Weighted clusters for the spin-1/2 ring-exchange model on a six-coordinated tetragonal net, J = (1, 0.5), K = 0.5

Spins 1/2 sit on an infinite six-coordinated tetragonal net. Its 3D cell has two sites (A1, A2), and A1(0,0,1) is A1 shifted by (0,0,1) cells. Each cell's six bonds form two symmetry classes:
class 1, J₁ = 1: A1–A1(0,0,1), A2–A2(0,0,1) (making chains)
class 2, J₂ = 0.5: A1–A2, A1–A2(−1,1,0), A1–A2(−1,0,−1), A1–A2(0,1,−1) (making separate nets)
H = Σ J Sᵢ·Sⱼ + K Σ R counts each bond once, with K = 0.5 and ħ = 1. Each cell has a term R on the rings A1–A1(0,0,1)–A2(−1,0,0)–A2(−1,0,−1), A1–A1(0,0,1)–A2(−1,1,1)–A2(−1,1,0), A1–A1(0,0,1)–A2(0,0,1)–A2 and A1–A1(0,0,1)–A2(0,1,0)–A2(0,1,−1). It is the cyclic permutation of the four spins plus its inverse. Bound the ground-state energy per site, e.

Bounds are rounded outwards (lower ones down, upper ones up). Unless stated otherwise, gaps and percentages come from the printed numbers.

Let c₁, c₂ be the means of ⟨S·S⟩ over each class and r that of ⟨R⟩ over the rings. Then e = c₁ + c₂ + r. One bond has S·S = −3/4, 1/4 at total spin 0, 1, with levels −0.75, 0.25 in class 1; −0.375, 0.125 in class 2. R lies between −2 and 2. Term by term, e ≥ −0.75 − 2 × 0.375 − 2 × 1 = −3.5000.

Any state bounds e from above. These repeat a unit along the given cell vectors, perhaps with commuting or disjoint gates on top, so that interval arithmetic can evaluate them on the infinite lattice.
optimized unit | repeated by | e ≤
four unentangled spins | (1,0,1) (0,1,1) (0,0,2) | −0.5 + 10⁻⁶
one 16-site cluster | (1,1,0) (1,−1,2) (1,−1,−2) | −0.8432
one 16-site cluster joined by four 4-site gates | (1,1,0) (1,−1,2) (1,−1,−2) | −0.9567

For Anderson's cluster bound, spread one cell's total couplings, 2 for c₁, 2 for c₂ and 2 for r, over the matching terms in a cluster, to make an operator W. Averaged over its symmetry copies, ⟨W⟩ = 2e in the ground state, so e ≥ λ/2 for its lowest eigenvalue λ. The weights can be tuned, and other terms added with weights that cancel over equivalent places, since neither changes that average. These are six of 47 clusters tried with tuned weights, each the best trade-off of bound and simplicity in its size range, except IV, picked as a weaker contrast:
I, A1 with three of its six neighbours and two further sites: A1, A1(0,0,−1), A2, A2(−1,1,0), A2(0,0,−1), A2(−1,1,−1)
II, a hexagon with two of its 22 neighbours: A1, A1(0,0,1), A2(−1,0,0), A1(0,−1,0), A2(0,0,−1), A1(0,0,−1), A2, A2(−1,0,−1)
III, a square with seven of its 16 neighbours: A1, A2, A2(0,0,1), A1(0,0,1), A1(0,0,2), A2(0,0,2), A1(1,0,1), A1(0,−1,1), A1(1,0,2), A1(0,−1,2), A2(0,0,−1)
IV, a class-1 bond with its ten neighbours: A1, A1(0,0,1), A1(0,0,−1), A1(0,0,2), A2, A2(−1,0,0), A2(0,1,0), A2(−1,1,0), A2(0,0,1), A2(−1,0,−1), A2(0,1,−1), A2(−1,1,1)
V, A1 with its six neighbours and six further sites: A1, A1(0,0,−1), A1(0,0,1), A2(−1,0,−1), A2(0,1,−1), A2, A2(−1,1,0), A2(−1,0,0), A2(0,1,0), A2(0,0,−1), A2(−1,1,−1), A2(−1,0,−2), A2(0,1,−2)
VI, A1 with its six neighbours and nine further sites: A1, A1(0,0,−1), A1(0,0,1), A2(−1,0,−1), A2(0,1,−1), A2, A2(−1,1,0), A1(0,0,−2), A2(−1,0,0), A2(0,1,0), A2(0,0,−1), A2(−1,1,−1), A2(−1,0,−2), A2(0,1,−2), A2(0,0,1), A2(−1,1,1)

The table has certified lower bounds on e, with the number of free weights in brackets. The gap is from a row's best bound to the best trial state's energy, relative to 1.2067, that state's depth below the infinite-temperature energy 0.25.
cluster | sites | bonds by class | equal weights | tuned weights | added pair terms | added four-site terms | gap | seconds
I | 6 | 3+4 | −2.3039 | −2.3037 (2) | −2.3037 (3) | none free | 112% | <0.1
II | 8 | 4+6 | −2.1633 | −1.9490 (3) | −1.8775 (8) | −1.8015 (40) | 70% | 0.3
III | 11 | 7+7 | −1.9081 | −1.6890 (11) | −1.6536 (27) | not run | 58% | 1
IV | 12 | 7+8 | −1.9580 | −1.7422 (3) | −1.7284 (6) | −1.7107 (24) | 62% | 1
V | 13 | 8+10 | −1.7260 | −1.4855 (10) | −1.4694 (26) | not run | 42% | 3
VI | 16 | 11+12 | −1.5418 | −1.3479 (14) | −1.3331 (43) | not run | 31% | 39
On VI, tuned weights close 33% of the gap from −1.5418 and added pair terms 2.5%. The 11 sites of III beat the 12 of IV by 0.0571.

Number the sites of VI from 1 to 16. Each row's terms share its weight evenly.
for | terms | equal weight | mean in a ground state of that W | tuned weight
c₁ | 1–2 | 2/11 | 0.106 | 0.877
c₁ | 1–3 | 2/11 | 0.102 | 0.898
c₁ | 2–8 | 2/11 | −0.254 | 0.151
c₁ | 4–9, 5–10 | 4/11 | −0.421 | 0.032
c₁ | 4–13, 5–14 | 4/11 | −0.428 | 0.004
c₁ | 6–11, 7–12 | 4/11 | −0.428 | 0.005
c₁ | 6–15, 7–16 | 4/11 | −0.421 | 0.033
c₂ | 1–4, 1–5 | 1/3 | −0.008 | 0.937
c₂ | 1–6, 1–7 | 1/3 | −0.008 | 0.94
c₂ | 2–11, 2–12 | 1/3 | −0.237 | 0.066
c₂ | 2–13, 2–14 | 1/3 | −0.237 | 0.065
c₂ | 3–9, 3–10 | 1/3 | −0.249 | −0.004
c₂ | 3–15, 3–16 | 1/3 | −0.249 | −0.004
r | 2–1–4–13, 2–1–5–14 | 0.5 | −1.058 | 0.526
r | 2–1–6–11, 2–1–7–12 | 0.5 | −1.058 | 0.527
r | 1–3–9–4, 1–3–10–5 | 0.5 | −1.070 | 0.473
r | 1–3–15–6, 1–3–16–7 | 0.5 | −1.070 | 0.474
Equal weights let c₁ be −0.428 on 4–13 but 0.106 on the equivalent 1–2. Tuning gives these two terms the weights 0.0020 and 0.88, and both means become −0.201 in a mixture of the tuned W's lowest states. For total Sᶻ = 0, 1, 2, 3, 4, W's lowest levels are −2.6961, −2.6956, −2.6956, −2.6788, −2.6451, and no other sector goes below the least of them. With these rounded weights, interval Cholesky factorization proves W ≥ −2.6962, so e ≥ −1.3481. The table's −1.3479 comes from a separate certificate, with the weights tuned to seven decimals.

That optimum still tells apart operators that the lattice makes equivalent. Added terms equalize the sets (a), (b) and (c) in turn, each the best of up to four tried, using ten of the 29 further free weights.
set | added terms | mean just before its turn | weight
(a) | S·S on 1–9, 1–10 | −0.013 | 0.06
(a) | S·S on 1–11, 1–12 | −0.004 | 0.05
(a) | S·S on 2–4, 2–5 | −0.027 | −0.04
(a) | S·S on 3–6, 3–7 | −0.032 | −0.09
(a) | S·S on 8–13, 8–14 | 0.072 | 0.02
(b) | S·S on 4–6, 4–7, 5–6, 5–7 | −0.047 | −0.24
(b) | S·S on 9–11, 9–12, 10–11, 10–12 | 0.003 | 0.09
(b) | S·S on 9–15, 9–16, 10–15, 10–16 | 0.006 | 0.07
(b) | S·S on 11–13, 11–14, 12–13, 12–14 | 0.029 | 0.08
(c) | S·S on 1–8 | −0.004 | 0.15
(c) | S·S on 2–3 | −0.066 | −0.27
(c) | S·S on 9–13, 10–14 | 0.010 | 0.05
(c) | S·S on 11–15, 12–16 | 0.015 | 0.07
The 17 earlier weights are now 0.82, 0.82, 0.1, 0.12, 0.02, 0.08, 0.04, 0.92, 0.88, 0.09, 0.05, 0.08, −0.02, 0.53, 0.5, 0.47, 0.5. With this rounding, W ≥ −2.6778, so e ≥ −1.3389, a gain of 0.0092. With unrounded weights, the three steps bring 14%, 37% and 50% of the gain (101% in all, owing to rounding). The table's −1.3331 comes from a separate certificate, with all 43 free weights tuned to seven decimals.

The best lower bound is the table's entry for VI with added pair terms, whose certificate isn't printed. So −1.3331 ≤ e ≤ −0.9567, which is 0.4567 to 0.8331 below the unentangled state's −0.5. Diagonalizing 20 sites with periods (1,2,0) (1,0,2) (1,−1,−2) gives an uncertified −1.0205.
uncertified mean | optimum of cluster VI | best trial state | difference × coefficient in e
c₁ | −0.2061 | −0.3078 | −0.1017
c₂ | −0.1077 | −0.0215 | 0.0862
r | −1.0193 | −0.6275 | 0.3918
The last column adds up to 0.3763, which differs from cluster VI's gap of 0.3764 owing to rounding.

Retuning cluster V, without added terms, at other values of K gives these bounds, beside its uncertified means:
K | e ≥ | c₁ | c₂ | r
−0.1 | −0.7553 | −0.40 | −0.25 | 0.50
0.1 | −0.6826 | −0.35 | −0.28 | −0.27
0.3 | −1.0203 | −0.23 | −0.12 | −1.13
0.7 | −1.9610 | −0.20 | −0.09 | −1.19
0.9 | −2.4394 | −0.19 | −0.09 | −1.20
1.3 | −3.4005 | −0.18 | −0.09 | −1.20
Used as a trial state at another K, the original ground state has energy e + (2r)(K − 0.5), which can't be below that row's bound. Since e ≤ −0.9567, K = 1.3 gives r ≥ (−3.4005 + 0.9567)/1.6 ≥ −1.528 and K = 0.1 gives r ≤ (−0.6826 + 0.9567)/(−0.8) ≤ −0.342.